Bounds on the magnetization curve of the spin-1/2 Heisenberg antiferromagnet on a bond-depleted checkerboard lattice, J = (1/4, 1)

Spins 1/2 sit on an infinite checkerboard lattice with 1/2 of its bonds removed. Its 2D cell has four sites (A, B1, B2, C), and B1(1,0) is B1 shifted by (1,0) cells. Each cell's six bonds form two symmetry classes:
class 1, J₁ = 1/4: A–B1, A–B1(1,0), A–B2, A–B2(1,0) (making one-dimensional strands)
class 2, J₂ = 1: A–C, A–C(0,1) (making chains)
H = Σ J Sᵢ·Sⱼ − h Σ Sᶻᵢ counts each bond once, with ħ = 1. Bound the ground-state energy per site e at every h ≥ 0, and the field h* at which all spins become polarized.

Decimal bounds and ranges are rounded outwards (lower ends down, upper ends up). Gaps and the trial energy's size come from the rounded bounds.

Let c₁, c₂ be the mean of ⟨S·S⟩ over each class, and m that of ⟨Sᶻ⟩, which by site letter is m = (1/4)m(A) + (1/2)m(B) + (1/4)m(C). Then e = (1/4)c₁ + (1/2)c₂ − hm. A piece with total spin T has Tᶻ ≤ T, so any rising line under its levels, plotted against T, is an operator inequality in Tᶻ. Averaged over the piece's symmetry copies, it holds for these means in any state. S₁, S₂, … are a piece's spins as listed, and a sum of spins shares its letter with its quantum number.

The bond A–B1 has levels −3/4, 1/4 at T = 0, 1, so c₁ ≥ max[−3/4, m(A) + m(B) − 3/4].
The bond A–C likewise gives c₂ ≥ max[−3/4, m(A) + m(C) − 3/4].
(a) On the three-arm star {A, B1, C, C(0,1)}, K = S₂+S₃+S₄ and T = S₁+K give S₁·K = (1/2)T(T+1) − (1/2)K(K+1) − 3/8. Its lowest level for each T is −3/4, −5/4, 3/4 at T = 0, 1, 2, and Tᶻ averages to m(A) + m(B) + 2m(C). So
  c₁ + 2c₂ ≥ max[−5/4, 2m(A) + 2m(B) + 4m(C) − 13/4].
(b) On the four-arm star {A, B1, B2, B1(1,0), B2(1,0)}, K = S₂+S₃+S₄+S₅ and T = S₁+K give S₁·K = (1/2)T(T+1) − (1/2)K(K+1) − 3/8. Its lowest level for each T is −1, −3/2, 1 at T = 1/2, 3/2, 5/2, and Tᶻ averages to m(A) + 4m(B). So
  4c₁ ≥ max[−3/2, (5/2)m(A) + 10m(B) − 21/4].
(c) On the two-arm star {A, C, C(0,1)}, K = S₂+S₃ and T = S₁+K give S₁·K = (1/2)T(T+1) − (1/2)K(K+1) − 3/8. Its lowest level for each T is −1, 1/2 at T = 1/2, 3/2, and Tᶻ averages to m(A) + 2m(C). So
  2c₂ ≥ max[−1, (3/2)m(A) + 3m(C) − 7/4].

Minimizing e under these, with c₁ ≤ 1/4, c₂ ≤ 1/4, |m(A)| ≤ 1/2, |m(B)| ≤ 1/2 and |m(C)| ≤ 1/2, gives a broken line:
h | optimal c₁, c₂ | optimal m(A), m(B), m(C) | e ≥
0 to 5/4 | −1/4, −1/2 | −3/10, 1/2, 2/5 | −5/16 − (11/40)h
5/4 to 29/12 | −1/16, −1/2 | 0, 1/2, 1/4 | −17/64 − (5/16)h
above 29/12 | 1/4, 1/4 | 1/2, 1/2, 1/2 | 3/16 − (1/2)h
As e is concave in h, and its slope is at least −1/2, only the corners need proof, each by a positive combination of the inequalities:
  h = 0: e = (1/4)(c₁ + 2c₂) ≥ −5/16
  h = 5/4: e = (1/32)(8c₁ − 5m(A) − 20m(B)) + (7/24)c₂ + (5/96)(4c₂ − 3m(A) − 6m(C)) ≥ −21/64 − 7/48 − 35/192 = −21/32
  h = 29/12: e = (7/12)(−m(B)) + (7/24)(c₂ − m(A) − m(C)) + (1/32)(8c₁ − 5m(A) − 20m(B)) + (5/96)(4c₂ − 3m(A) − 6m(C)) ≥ −7/24 − 7/32 − 21/64 − 35/192 = −49/48

Trial states give upper bounds. In the cone state the spins have azimuth 0° at A, 180° at B1, 180° at B2, 180° at C in every cell, and one polar angle θ. So e ≤ −(3/16) sin²θ + (3/16) cos²θ − (1/2)h cos θ, which is least at cos θ = (2/3)h, up to 1.
State 1 has A down and the rest up: c₁ = −1/4, c₂ = −1/4 and m = 1/4, so e ≤ −3/16 − (1/4)h.
State 2 has all spins up: c₁ = 1/4, c₂ = 1/4 and m = 1/2, so e ≤ 3/16 − (1/2)h.

The pieces are added one at a time below. Gaps are relative to 0.187, the size of the trial energy at h = 0. The last column is what the inequalities allow once e is at most the trial energy, before that is rounded.
h | e ≥ from bonds | with (a) | with (b) | with (c) | e ≤ | gap | m over its saturated value
0 | −0.563 | −0.313 | −0.313 | −0.313 | −0.187 (state 1) | 67% | ≤ 0.69
0.5 | −0.688 | −0.469 | −0.462 | −0.450 | −0.312 (state 1) | 74% | ≤ 0.74
1 | −0.813 | −0.625 | −0.611 | −0.588 | −0.437 (state 1) | 81% | 0.25 to 0.83
1.5 | −0.938 | −0.782 | −0.760 | −0.735 | −0.562 (state 2) | 93% | 0.33 to 1.00
2 | −1.063 | −0.938 | −0.909 | −0.891 | −0.812 (state 2) | 42% | 0.50 to 1.00

Above h = 29/12 the lower bound equals the polarized state's energy, so h* ≤ 29/12. The cone is lower than that state up to h = 3/2. Small tilts εu, with u = 8, −1, −1, −6 on A, B1, B2, C, do better. As Σ(uᵢ − uⱼ)² is 324 and 392 by class, they change a cell's energy by ε²/2 times hΣSᵢuᵢ² − ΣJSᵢSⱼ(uᵢ − uⱼ)² = 51h − 473/4, which is negative for h < 473/204. So 2.318 ≤ h* ≤ 2.417.